Sharing the kinetic energy among the terms of the potential −2/r^(3/2) + 0.5 ln r + 0.25r + r⁴ in two dimensions

In the continuum in two dimensions, H = −∇² + V(r) (ħ = 1, mass ½), with V(r) = −2/r^(3/2) + 0.5 ln r + 0.25r + r⁴. Bound the lowest level E for |m| = 1, |m| = 2 and |m| = 4 by splitting H into four one-term problems. Errors, in brackets, are relative to the kinetic energy.

Bounds are rounded outwards (lower ones down, upper ones up), and the scaled levels ε are rounded down. Errors come from the printed numbers.

Give each term a share x of T = −∇². The lowest level of a sum is at least the sum of the lowest levels, which by scaling are 16ε/x³ for −2/r^(3/2), 0.5[ε − ½ ln(0.5/x)] for 0.5 ln r, 0.25^(2/3) x^(1/3) ε for 0.25r and x^(2/3) ε for r⁴. Each ε is the level for coefficients of unit size. It depends on λ, where the centrifugal term is (λ² − ¼)/r². Validated node counts bound ε from below. The best shares make ⟨T⟩ equal in the pieces' own ground states. Next, λ²/r² can have its own shares y, so that a piece's kinetic part is proportional to x(−d²/dr² − 1/(4r²)) + yλ²/r², and its own λ is λ√(y/x). The best y make the pieces agree on ⟨1/r²⟩ too. Moments are uncertified, as is a piece's slack, which is its energy in the true state minus its lowest level. Errors are measured from the middle of the true level's interval.

For |m| = 1, λ = 1, and the true level has 2.2179 < E < 2.2180, ⟨T⟩ ≈ 5.50 and ⟨1/r²⟩ ≈ 3.38. With ε = −0.0178006, 1.38618, 2.87209 and 5.39422, equal shares give −18.23 + 0.52 + 0.72 + 2.14, or E ≥ −14.9 (311%), and ⟨T⟩ ≈ 219, 1.00, 0.957 and 5.71. Shares 0.6324, 0.0467, 0.0189 and 0.302 give −1.126 + 0.100 + 0.304 + 2.428, or E ≥ 1.70 (9.4%), with ⟨T⟩ ≈ 5.34, 5.35, 5.35 and 5.36, and ⟨1/r²⟩ ≈ 3.99, 3.11, 2.85 and 2.47. With both kinds of share:
term | x | y | own λ | ε | level | ⟨1/r²⟩ | share of slack
−2/r^(3/2) | 0.27 | 0.791 | 1.7116 | −0.00138192 | −1.123 | 3.55 | 62%
0.5 ln r | 0.058 | 0.0369 | 0.79763 | 1.26136 | 0.092 | 3.55 | 3%
0.25r | 0.028 | 0.0121 | 0.65738 | 2.51204 | 0.303 | 3.56 | 1%
r⁴ | 0.644 | 0.16 | 0.49844 | 3.79491 | 2.830 | 3.55 | 34%
This sums to E ≥ 2.10 (2.1%), so y removes 77% of the error. The radial function r exp(−½(r/b)²) has ⟨H⟩ ≈ 2/b² − 1.8128/b^(3/2) + 0.105696 + 0.5 ln b + 0.332335b + 6b⁴. At b = 0.633 that is 4.991 − 3.600 − 0.123 + 0.210 + 0.963, so E ≤ 2.45 (4.2%). The radial function r exp(−½(r/b)^1.5) has ⟨H⟩ ≈ 1.03864/b² − 1.2/b^(3/2) + 0.260589 + 0.5 ln b + 0.461618b + 26.6713b⁴. At b = 0.438 that is 5.4140 − 4.1397 − 0.1522 + 0.2022 + 0.9816, so E ≤ 2.306 (1.6%).

For |m| = 2, λ = 2, and the true level has 7.3251 < E < 7.3252, ⟨T⟩ ≈ 6.71 and ⟨1/r²⟩ ≈ 1.13. With ε = −0.000628446, 1.84437, 3.8175 and 8.92808, equal shares give −0.644 + 0.749 + 0.954 + 3.543, or E ≥ 4.60 (41%), and ⟨T⟩ ≈ 7.72, 1.00, 1.27 and 9.45. Shares 0.259, 0.037, 0.0204 and 0.6836 give −0.579 + 0.271 + 0.414 + 6.928, or E ≥ 7.03 (4.4%), with ⟨T⟩ ≈ 6.70, 6.76, 6.76 and 6.76, and ⟨1/r²⟩ ≈ 1.43, 1.24, 1.18 and 1.06. With both kinds of share:
term | x | y | own λ | ε | level | ⟨1/r²⟩
−2/r^(3/2) | 0.043 | 0.326 | 5.5069 | −0.00000260891 | −0.5250 | 1.14
0.5 ln r | 0.024 | 0.0435 | 2.6926 | 2.07147 | 0.2766 | 1.14
0.25r | 0.018 | 0.0219 | 2.2061 | 3.99776 | 0.4158 | 1.13
r⁴ | 0.915 | 0.6086 | 1.6311 | 7.5759 | 7.1403 | 1.13
This sums to E ≥ 7.307 (0.27%), so y removes 94% of the error. The radial function r² exp(−½(r/b)^2.1) has ⟨H⟩ ≈ 3.338697/b² − 1.21472/b^(3/2) + 0.205889 + 0.5 ln b + 0.39458b + 9.58704b⁴. At b = 0.706 that is 6.6983 − 2.0477 + 0.0318 + 0.2786 + 2.3818, so E ≤ 7.343 (0.27%).

For |m| = 4, λ = 4, and the true level has 16.33532 < E < 16.33533, ⟨T⟩ ≈ 11.9 and ⟨1/r²⟩ ≈ 0.579. With ε = −0.0000155487, 2.39627, 5.42902 and 17.0776, equal shares give −0.02 + 1.02 + 1.36 + 6.78, or E ≥ 9.1 (61%), and ⟨T⟩ ≈ 0.191, 1.00, 1.81 and 18.1. Shares 0.089, 0.021, 0.0148 and 0.8752 give −0.353 + 0.406 + 0.529 + 15.625, or E ≥ 16.20 (1.1%), with ⟨T⟩ ≈ 11.9, 11.9, 11.9 and 11.9, and ⟨1/r²⟩ ≈ 0.684, 0.631, 0.611 and 0.572. With both kinds of share:
term | x | y | own λ | ε | level | ⟨1/r²⟩
−2/r^(3/2) | 0.01 | 0.102 | 12.775 | −0.0000000206068 | −0.32971 | 0.590
0.5 ln r | 0.0097 | 0.0242 | 6.3180 | 2.79635 | 0.41255 | 0.580
0.25r | 0.0098 | 0.0164 | 5.1745 | 6.26992 | 0.53247 | 0.579
r⁴ | 0.9705 | 0.8574 | 3.7597 | 16.0334 | 15.71651 | 0.579
This sums to E ≥ 16.3318 (0.030%), so y removes 97% of the error. The radial function r⁴ exp(−½(r/b)^2.3) has ⟨H⟩ ≈ 7.07847/b² − 0.878837/b^(3/2) + 0.293541 + 0.5 ln b + 0.460407b + 14.7498b⁴. At b = 0.772 that is 11.87695 − 1.29563 + 0.16416 + 0.35543 + 5.23908, so E ≤ 16.3400 (0.039%).